The π population of C3 in oxamide from density matrices under an energy cap

Oxamide, C₂H₄N₂O₂, is the planar all-trans zigzag NH₂–C(O)–C(O)–NH₂, numbered 1 to 4 in that order, with O5 on C2 and O6 on C3. Its chain bonds lie in the yz plane at ±30° to +y, with the even atoms towards +z, and all its angles are 120°. Its bonds, and their symmetric copies, are N1–C2 = 1.35, C2–C3 = 1.52, C2–O5 = 1.23 and N–H = 1.01 Å. Ĥ is the Coulomb Hamiltonian of 8 π electrons (38 more are frozen) in 6 orbitals: π₁² π₂² π₃² π₄² of Hartree–Fock (RHF) in cc-pVDZ, and the 2 virtual π combinations closest to the STO-3G space. Its rounded integrals define a finite-basis problem, not the continuum one. Energies are in mEh, with totals counted from E(RHF) = −336.749 Eh. The Fock levels are π₁ −614 (23% each on C2 and C3), π₂ −546 (18% each on O5 and O6), π₃ −424 (28% each on N1 and N4), π₄ −412 (31% each on N1 and N4), π₅ 181 (27% each on C2 and C3) and π₆ 363 (35% each on C2 and C3). Percentages are uncertified weights of orbitals on atoms and, below, of vectors in excitations i → a of the RHF determinant (only the largest are listed).

ψ is the lowest of 57 ¹Ag states (in C₂h), and A is the π population of C3, the number of electrons in its atomic orbital, averaged over its C₂h images. Operators are projected on these states. Atomic orbitals are the valence STO-3G functions, projected on the active orbitals and Löwdin-orthogonalized. Enclose ⟨A⟩ in ψ by semidefinite programs over the 201 elements of the one- and two-electron density matrices, given the electron number N, the spin S and an upper bound U on the energy. Bounds are rounded outwards. Widths are taken from the printed bounds; other table entries, intermediate steps and diagnostics use unrounded values.

The one-electron matrix of A has the rounded eigenvalues 0 (×4), 0.5 (×2). Filling the unrounded ones from either end with 4 pairs gives A₋ = 0 ≤ A ≤ A₊ = 2. Shell by shell, RHF gives 2×0.2279 (π₁) + 2×0.1471 (π₂) + 2×0.0032 (π₃) + 2×0.0030 (π₄) ≈ 0.76. Every state has ⟨O†O⟩ ≥ 0 for O ~ aa (D), a†a† (Q) and a†a (G), and ⟨O†O + OO†⟩ ≥ 0 for aaa (T1) and a†aa (T2). For O ~ a†a that keep its spin and spatial symmetry, the eigenstate ψ also obeys 6 Brillouin equations ⟨[Ĥ, O]⟩ = 0 (B) and, being the lowest, stability, ⟨[O†, [Ĥ, O]]⟩ ≥ 0 (St). So ⟨A⟩ lies between the extremes of A over all density matrices that pass these tests and have ⟨Ĥ⟩ ≤ U; no gap is needed. With U = −44.98, from full CI, verified dual solutions give these intervals, whose widths are in units of 0.0601, the distance from RHF's 0.7626 to the uncertified true 0.8227:
conditions | largest block | seconds | energy ≥ | ⟨A⟩ | width
D and occupations ≤ 2 | 12 | 0.14 | −2912 | [A₋, A₊] | 33
DQ | 12 | 0.19 | −59 | [0.70, 0.97] | 4.5
DQG | 18 | 0.43 | −45.55 | [0.797, 0.852] | 0.92
DQG + B | 18 | 0.45 | −45.55 | [0.815, 0.834] | 0.32
DQG + T1 + T2 | 108 | 6.2 | −44.993 | [0.8188, 0.8267] | 0.13
DQG + T1 + T2 + B | 108 | 6.8 | −44.993 | [0.8214, 0.8241] | 0.045

B removes 65% of the DQG width. It cannot raise the energy bound, since the relaxed set is closed under orbital rotations. T1 and T2 take the distance from that bound to U from 0.57 to 0.013, for which a square-root law predicts a width of 0.055×√(0.013/0.57) ≈ 0.0083; it is 0.0079. Keeping occupations between 0 and 2, DQG + B gives [0.812, 0.838] without D, [0.79, 0.93] without Q and [0.794, 0.891] without G.

On states of this N and S, with the squares O†O sorted by O's spin, the DQG certificates read, with rounded multipliers, A − 0.797 ⪰ 0.0237(U − Ĥ) + squares, whose mean in ψ includes 65% from singlet G, 11% from triplet G and 10% from singlet D; and 0.852 − A ⪰ 0.0238(U − Ĥ) + squares, whose mean in ψ includes 68% from singlet G, 9.4% from triplet G and 8.0% from triplet Q. DQG's extreme one-electron density matrices (uncertified) differ most in:
element | of A | at the minimum | in ψ | at the maximum
π₁–π₅ | 0.248 | 0.021 | 0.045 | 0.079
π₂–π₆ | 0.227 | 0.010 | 0.036 | 0.056
π₅ | 0.269 | 0.056 | 0.060 | 0.068
π₆ | 0.35 | 0.032 | 0.034 | 0.039
The minimum has |⟨[Ĥ, O]⟩| = 40 for the rotation of π₁ into π₅, and a violated doublet T2 condition, led by a†(π₂) a(π₁) a(π₅). The maximum has |⟨[Ĥ, O]⟩| = 40 for the rotation of π₁ into π₅, and a violated doublet T2 condition, led by a†(π₂) a(π₁) a(π₅).

Looser caps give these intervals, beside the extremes over genuine states under the same cap:
cap U | all ¹Ag states (uncertified) | DQG | DQG + B | DQG + B + St
none | – | [A₋, A₊] | [0.61, 1.99] | [0.74, 1.60]
0 (RHF) | [0.59, 1.06] | [0.58, 1.07] | [0.76, 0.93] | [0.76, 0.93]
−44.0 (CISD) | [0.787, 0.858] | [0.780, 0.869] | [0.809, 0.841] | [0.809, 0.841]
−44.98 (full CI) | [0.8205, 0.8249] | [0.797, 0.852] | [0.815, 0.834] | [0.815, 0.834]

Under the RHF and CISD caps, DQG + B gives a narrower interval than perfect knowledge of which density matrices belong to states would. With no cap, B and St leave 43% of DQG's interval, and B alone 69%. The RHF value, 0.762601, is first excluded by DQG, and DQG + T1 + T2 + B proves that correlation in this space raises ⟨A⟩ by 0.0587 to 0.0615.